Ising model on the spinel cation lattice: how to share the energy among clusters

The infinite spinel cation lattice has sites (1,1,−3), (3,−1,−1) of type A and (0,0,0), (2,2,0), (2,0,2), (0,2,2) of type B, repeated with periods (4,4,0), (4,0,4) and (0,4,4), with metric R² = x² + y² + z². Each site has a spin σ = ±1, and H = Σ J σᵢσⱼ, counting each pair once, with couplings labelled by symmetry class.

class | R² | example | pairs per site
1 | 8 | (0,0,0) to (2,2,0), B–B | 2
2 | 11 | (−3,1,1) to (0,0,0), A–B | 4
3 | 12 | (−1,3,−1) to (−3,1,1), A–A | 2/3
4 | 24 | (0,0,0) to (4,−2,2), B–B | 4

Bound the ground-state energy per site, E₀, for (J₁, J₂, J₃, J₄) = (6, 1, 4, 1), (6, 3, 3, −2) and (4, 1, −2, −1).

With spatial averages C = ⟨σᵢσⱼ⟩, the energy per site is E = 2J₁C₁ + 4J₂C₂ + (2/3)J₃C₃ + 4J₄C₄. If a cluster's energy ε averages to E over its symmetry images, then E₀ ≥ min ε. Equal shares divide each coefficient by the number of such terms in the cluster. Optimized shares, from a linear program, move weight between terms that are congruent under the lattice's symmetries. Consistent marginals also allow differences of congruent products that are not in H, which average to zero too. Every bound is checked exactly on all states. The clusters need not be nested, and a site's letter also stands for its value.

sites | cluster | terms in C₁, C₂, C₃, C₄ | states up to symmetry
8 | a (−2,0,−2), b (−4,2,−2), c (−1,3,−1), d (0,0,0), e (−4,4,0), f (−3,1,1), g (0,2,2), k (−2,4,2) | 6, 12, 1, 6 | 42
10 | a (1,1,−3), b (0,−2,−2), c (4,2,−2), d (3,−1,−1), e (0,0,0), f (2,2,0), g (1,−3,1), k (5,1,1), l (4,−2,2), m (2,0,2) | 6, 18, 3, 6 | 240
13 | a (1,1,−3), b (0,−2,−2), c (−2,0,−2), d (3,−1,−1), e (−1,3,−1), f (−2,−2,0), g (0,0,0), k (2,2,0), l (1,−3,1), m (−3,1,1), o (2,0,2), p (0,2,2), r (−1,−1,3) | 12, 24, 6, 6 | 860

The 8-site cluster can be checked by hand. The table below lists its states up to symmetry and a flip of all spins, with their sums of the terms in C₁, C₂, C₃, C₄, and their energies.
For (6, 1, 4, 1), equal shares for (C₁, C₂, C₃, C₄) are (2, 1/3, 8/3, 2/3), which gives ε₁ ≥ −32/3.
For (6, 3, 3, −2), equal shares are (2, 1, 2, −4/3), which gives ε₂ ≥ −22.
For (4, 1, −2, −1), equal shares are (4/3, 1/3, −4/3, −2/3), which gives ε₃ ≥ −40/3.

abcdefgk | sums of its terms | 3ε₁ | 3ε₂ | 3ε₃
++++++++ | 6, 12, 1, 6 | 68 | 54 | 20
+++++++− | 2, 8, 1, 2 | 32 | 34 | 8
++++++−− | 2, 4, 1, −2 | 20 | 38 | 12
+++++−++ | 6, 0, −1, 6 | 40 | 6 | 16
+++++−+− | 2, 0, −1, 2 | 8 | −2 | 8
+++++−−− | 2, 0, −1, −2 | 0 | 14 | 16
++++−+−+ | −2, 4, 1, 2 | 4 | −2 | −12
++++−+−− | 2, 0, 1, −2 | 16 | 26 | 8
++++−−+− | 2, 0, −1, −2 | 0 | 14 | 16
++++−−−+ | −2, 0, −1, 2 | −16 | −26 | −8
++++−−−− | 2, 0, −1, −2 | 0 | 14 | 16
+++−−+++ | −2, 4, 1, −2 | −4 | 14 | −4
+++−−++− | −2, 0, 1, −2 | −8 | 2 | −8
+++−−+−− | 2, −4, 1, −2 | 12 | 14 | 4
+++−−−++ | −2, 0, −1, −2 | −24 | −10 | 0
+++−−−+− | −2, 0, −1, −2 | −24 | −10 | 0
++−++−++ | 6, −12, 1, 6 | 44 | −18 | −4
++−++−+− | 2, −8, 1, 2 | 16 | −14 | −8
++−+−−−+ | −2, −4, 1, 2 | −4 | −26 | −20
++−−−−++ | −2, −4, 1, −2 | −12 | −10 | −12
+−+−+++− | −6, 0, 1, 6 | −16 | −54 | −40
+−+−+−+− | −6, 0, −1, 6 | −32 | −66 | −32

For (6, 1, 4, 1), take σ = −1 only where z ≡ 1, 2 mod 4 (6-site cell). Its moments (C₁, C₂, C₃, C₄) are (−1/3, 0, −1, −1/3), so E₀ ≤ −8. The table gives a lowest state of each cluster under equal shares, and its lower bounds. Gaps, in brackets, are relative to the ordering energy (a uniformly random configuration’s energy minus this one’s), 8. Consistent marginals gain nothing over optimized shares on these clusters. An entry “same” repeats the bound to its left.

sites | lowest state | equal | optimized
8 | +−+−+−+− | −32/3 (33%) | same
10 | +++−−−++−+ | −28/3 (17%) | −8
13 | +++−−−−−++++− | −8 | same

So E₀ = −8. On 10 sites equal shares pick +++−−−++−+, which, averaged over the cluster's symmetries, gives ⟨ef⟩ = −1/3 but ⟨be⟩ = −1, although these are congruent.

For (6, 3, 3, −2), take σ = −1 only at (0,2,−6), (1,1,−3), (−2,0,−2), (2,4,−2), (0,6,−2), (3,−1,−1), (7,3,−1), (0,−8,0), (−2,−2,0), (6,−2,0), (−6,2,0), (2,2,0), (6,6,0), (0,8,0), (2,10,0), (1,−3,1), (5,1,1), (5,9,1), (1,13,1), (0,−6,2), (−6,0,2), (0,2,2), (−2,4,2), (−1,−1,3), (4,0,4), (1,1,5), (0,0,8), with periods (4,4,8), (−4,8,4), (8,8,−8) (54-site cell). Its moments are (−1/3, −2/9, 0, 5/18), so E₀ ≤ −80/9. Gaps, in brackets, are relative to the ordering energy, 80/9. Consistent marginals gain nothing over optimized shares on these clusters.

sites | lowest state | equal | optimized
8 | +−+−+−+− | −22 (148%) | same
10 | +++−−−++−+ | −38/3 (43%) | −10 (13%)
13 | +−−++−+−++−−+ | −12 (35%) | −10 (13%)

So −10 ≤ E₀ ≤ −80/9.

For (4, 1, −2, −1), take σ = −1 only where 2x + y ≡ 0, 2 mod 8 (12-site cell). Its moments are (−1/3, 0, 1, 1/3), so E₀ ≤ −16/3. Gaps, in brackets, are relative to the ordering energy, 16/3. Consistent marginals gain nothing over optimized shares on these clusters.

sites | lowest state | equal | optimized
8 | +−+−+++− | −40/3 (150%) | same
10 | ++++−−++−+ | −8 (50%) | −20/3 (25%)
13 | +−−++−+−++−−+ | −22/3 (38%) | −52/9 (8.3%)

So −52/9 ≤ E₀ ≤ −16/3.

The linear programs for the two largest clusters took 0.09 s on 10 sites and 0.3 s on 13 sites.